Interstitial ordering on the fluorite lattice, with V₁, V₂, W, ε_A and ε_B

The infinite fluorite lattice has sites (0,0,0) of type A and (1,1,−1), (1,1,1) of type B, repeated with periods (2,2,0), (2,0,2) and (0,2,2), with metric R² = x² + y² + z². Each site has an occupation n = 0 or 1, and H = Σ V nᵢnⱼ + Σ W nᵢnⱼnₖ, counting each pair once, with couplings labelled by symmetry class. A particle also costs ε_A on type A and ε_B on type B. The particles model guest atoms in the octahedral (A) and tetrahedral (B) holes of an fcc metal, ignoring any lower symmetry of the host. W acts on every image of the triangle (0,0,0), (−1,1,1), (1,1,1) (4 per site).

class | R² | example | pairs per site
1 | 3 | (0,0,0) to (1,1,1), A–B | 8/3
2 | 4 | (−1,1,1) to (1,1,1), B–B | 2

Bound the least energy per site E₀ at each filling θ from 0 to 1, for (V₁, V₂, W, ε_A, ε_B) = (4, 2, 1, 2, 0), (6, 4, 1, 0, 6) and (3, 3, 1, 0, 0).

With spatial averages θ = ⟨n⟩, P = ⟨nᵢnⱼ⟩ and T = ⟨nᵢnⱼnₖ⟩, the energy per site is E = (8/3)V₁P₁ + 2V₂P₂ + 4WT + (1/3)ε_A θ_A + (2/3)ε_B θ_B. An inequality that holds in every state of a small cluster can be averaged over all the cluster's symmetry images. That makes it a linear constraint on these moments in any configuration, periodic or not. Below, a, b, c, … are the values on a cluster's sites, in order, and brackets give the classes of their pairs. Coexisting domains of two structures attain the chord between their points (θ, E). Kanamori's method proves a chord to be E₀ by writing E minus the chord as a sum of nonnegative terms. Overall θ = (θ_A + 2θ_B)/3.

For (4, 2, 1, 2, 0), E = (2/3)θ_A + (32/3)P₁ + 4P₂ + 4T. A search of periodic cells suggests these structures, with moments (θ_A, θ_B, P₁, P₂, T):
I: the empty lattice; (0, 0, 0, 0, 0); θ = 0, E = 0
II: particles only where x + y + z ≡ 3 mod 4 (3-site cell); (0, 1/2, 0, 0, 0); θ = 1/3, E = 0
III: vacancies on type A and particles on type B; (0, 1, 0, 1, 0); θ = 2/3, E = 4
IV: the full lattice; (1, 1, 1, 1, 1); θ = 1, E = 58/3

Chord I–II is exact, as E = (2/3)θ_A + (32/3)P₁ + 4P₂ + 4T ≥ 0.
On the triangle a (0,0,0), b (−1,1,1), c (1,1,1) [types ABB; ab, ac in class 1; bc in 2], the integer N = a+b+c has ⟨N⟩ = θ_A + 2θ_B and ⟨N²⟩ = θ_A + 2θ_B + 4P₁ + 2P₂, so (N−1)(N−2) ≥ 0 gives L₁ = 1 − θ_A − 2θ_B + 2P₁ + P₂ ≥ 0.
Chord II–III is exact, as E − (12θ − 4) = 4L₁ + (2/3)θ_A + (8/3)P₁ + 4T ≥ 0.
On (0,0,0), (1,1,1) [types AB; in class 1], L₂ = ⟨(1−a)(1−b)⟩ = 1 − θ_A − θ_B + P₁ ≥ 0.
On (−1,1,1), (1,1,1) [types BB; in class 2], L₃ = ⟨(1−a)(1−b)⟩ = 1 − 2θ_B + P₂ ≥ 0.
On the triangle a (0,0,0), b (−1,1,1), c (1,1,1) [types ABB; ab, ac in 1; bc in 2; abc in T], ⟨b(1−a)(1−c) + c(1−a)(1−b)⟩ = 2θ_B − 2P₁ − 2P₂ + 2T, so L₄ = θ_B − P₁ − P₂ + T ≥ 0.
Chord III–IV is exact, as E − (46θ − 80/3) = (44/3)L₂ + 8L₃ + 4L₄ + 4(1 − θ_B) ≥ 0.

So at chemical potential μ the ground state has θ = 1/3 for 0 < μ < 12 and θ = 2/3 for 12 < μ < 46. A linear program at fixed θ also bounds E₀, starting from the range that the one-site moments leave each term alone (Fréchet's inequalities). At the θ of II and III these already give E₀ ≥ 0 and 4, which they attain. The L add nothing there.

For (6, 4, 1, 0, 6), E = 4θ_B + 16P₁ + 8P₂ + 4T. The candidates are:
I: θ = 0, E = 0
V: particles on type A and vacancies on type B; (1, 0, 0, 0, 0); θ = 1/3, E = 0
VI: vacancies only where x + y + z ≡ 1 mod 4 (3-site cell); (1, 1/2, 1/2, 0, 0); θ = 2/3, E = 10
IV: θ = 1, E = 32

Chord I–V is exact, as E = 4θ_B + 16P₁ + 8P₂ + 4T ≥ 0.
Chord V–VI is exact, as E − (30θ − 10) = 8L₁ + 2(1 − θ_A) + 4T ≥ 0.
Chord VI–IV is exact, as E − (66θ − 34) = 20L₂ + 12L₃ + 4L₄ + 2(1 − θ_A) ≥ 0.
So θ = 1/3 for 0 < μ < 30 and θ = 2/3 for 30 < μ < 66.

For (3, 3, 1, 0, 0), E = 8P₁ + 6P₂ + 4T. The candidates are:
I: θ = 0, E = 0
II: θ = 1/3, E = 0
VI: θ = 2/3, E = 4
IV: θ = 1, E = 18

Chord I–II is exact, as E = 8P₁ + 6P₂ + 4T ≥ 0.
Chord II–VI is exact, as E − (12θ − 4) = 4L₁ + 2P₂ + 4T ≥ 0.
Chord VI–IV is exact, as E − (42θ − 24) = 12L₂ + 10L₃ + 4L₄ + 2(1 − θ_A) ≥ 0.
So θ = 1/3 for 0 < μ < 12 and θ = 2/3 for 12 < μ < 42.

The searches whose results were kept took 0.01 s, with candidate clusters and inequalities already listed.